Testing the harmonic approximation for a rounded linear potential in three dimensions

(a) A particle in three dimensions has H = −∇² + V with V = 4√(1 + r²) (ħ²/2m = 1). E₀ is its lowest energy. Let C be the estimate of E₀ from the harmonic approximation at the minimum of V. Prove or refute the claim E₀ ≥ C.
(b) As in (a), with V = 9√(1 + r²).

Bounds are rounded outwards (lower ones down, upper ones up), and in the proof C is rounded towards E₀. Gaps and percentages come from the rounded numbers as printed.

(a) The ground state has no node, so work among radial states. Here ∇²ψ = ψ″ + 2ψ′/r, with weight r². Put y = 1/√(1 + r²) ∈ (0, 1], so that y′ = −ry³, r² = 1/y² − 1 and V = 4/y.

V is least at r = 0, where V ≈ 4 + 2r², a 3-dimensional oscillator. So C = 4 + 3√2 > 8.242.

Take ψ = φ = y^(7/2), so that ψ′/φ = −7ry²/2. Averaging over the normalized φ², ⟨yⁿ⁺²⟩/⟨yⁿ⟩ = (n + 4)/(n + 7) and ⟨y⟩ = 15π/64 (a ratio of beta functions), so ⟨1/y⟩ = 15π/32, ⟨y²⟩ = 4/7 and ⟨y⁴⟩ = 8/21. Then
  kinetic = ⟨49y²/4 − 49y⁴/4⟩ = 7 − 14/3 = 7/3
  potential = ⟨4/y⟩ = 15π/8
and E₀ ≤ 7/3 + 15π/8 < 8.224. That is less than C, so the claim is false.

A valid lower bound. For real W(r), integrating ‖ψ′ + Wψ‖² by parts gives H = A†A + U, with A = d/dr + W and U = V + div W − W², where div W = W′ + 2W/r. As A†A ≥ 0, E₀ ≥ inf U, and a number lies under U if the difference can be written with no negative term. With W = r(ay + by²), U = 4/y − a² + (2a − 2ab)y + (a² − b² + b)y² + (2ab + a)y³ + (b² + 2b)y⁴, and inf U is largest near a = 2.61 and b = −1.43. For W = r(11y/4 − 19y²/12),
  div W = 11y/2 − 19y²/12 + 11y³/4 − 19y⁴/6 and W² = 121/16 − 209y/24 − 91y²/18 + 209y³/24 − 361y⁴/144
  U = 4/y − 121/16 + 341y/24 + 125y²/36 − 143y³/24 − 95y⁴/144
  y(U − 15/2) = 4 − 241y/16 + 341y²/24 + 125y³/36 − 143y⁴/24 − 95y⁵/144 = (1 − y)[(y − 3/5)²(2871/400 + 1067y/144 + 95y²/144) + (1849/400)(y − 119/215)²] ≥ 0
so E₀ ≥ 15/2 = 7.5.

So 7.500 ≤ E₀ ≤ 8.224, a gap of 20% of the zero-point energy (3.65). Numerically (uncertified) E₀ ≈ 7.6499. On the same scale the lower bound misses it by 4.1%, and the upper by 16%. C ≈ 8.2426 lies above the numerical E₀ by 16% of that scale.

(b) Put y = 1/√(1 + r²) ∈ (0, 1], so that y′ = −ry³, r² = 1/y² − 1 and V = 9/y.

V is least at r = 0, where V ≈ 9 + (9/2)r², a 3-dimensional oscillator. So C = 9 + 3√(9/2) = 9 + 9√2/2 > 15.36.

Take ψ = φ = y⁴, so that ψ′/φ = −4ry². Averaging over the normalized φ², ⟨yⁿ⁺²⟩/⟨yⁿ⟩ = (n + 5)/(n + 8) and ⟨y⟩ = 256/(105π) (a ratio of beta functions), so ⟨1/y⟩ = 64/(15π), ⟨y²⟩ = 5/8 and ⟨y⁴⟩ = 7/16. Then
  kinetic = ⟨16y² − 16y⁴⟩ = 10 − 7 = 3
  potential = ⟨9/y⟩ = 192/(5π)
and E₀ ≤ 3 + 192/(5π) < 15.23. That is less than C, so the claim is false.

A valid lower bound. With W = r(ay + by²), U = 9/y − a² + (2a − 2ab)y + (a² − b² + b)y² + (2ab + a)y³ + (b² + 2b)y⁴, and inf U is largest near a = 3.84 and b = −1.99. For W = r(31y/8 − 2y²),
  div W = 31y/4 − 2y² + 31y³/8 − 4y⁴ and W² = 961/64 − 31y/2 − 705y²/64 + 31y³/2 − 4y⁴
  U = 9/y − 961/64 + 93y/4 + 577y²/64 − 93y³/8
  y(U − 581/40) = 9 − 9453y/320 + 93y²/4 + 577y³/64 − 93y⁴/8 = (y − 2/3)²[(1 − y)(1159/64 + 93y/8) + 69431/483840] + (734449/483840)(y − 1966/2571)² ≥ 0
so E₀ ≥ 581/40 > 14.52.

So 14.52 ≤ E₀ ≤ 15.23, a gap of 12% of the zero-point energy (5.70). Numerically (uncertified) E₀ ≈ 14.698. On the same scale the lower bound misses it by 3.1%, and the upper by 9.3%. C ≈ 15.364 lies above the numerical E₀ by 12% of that scale.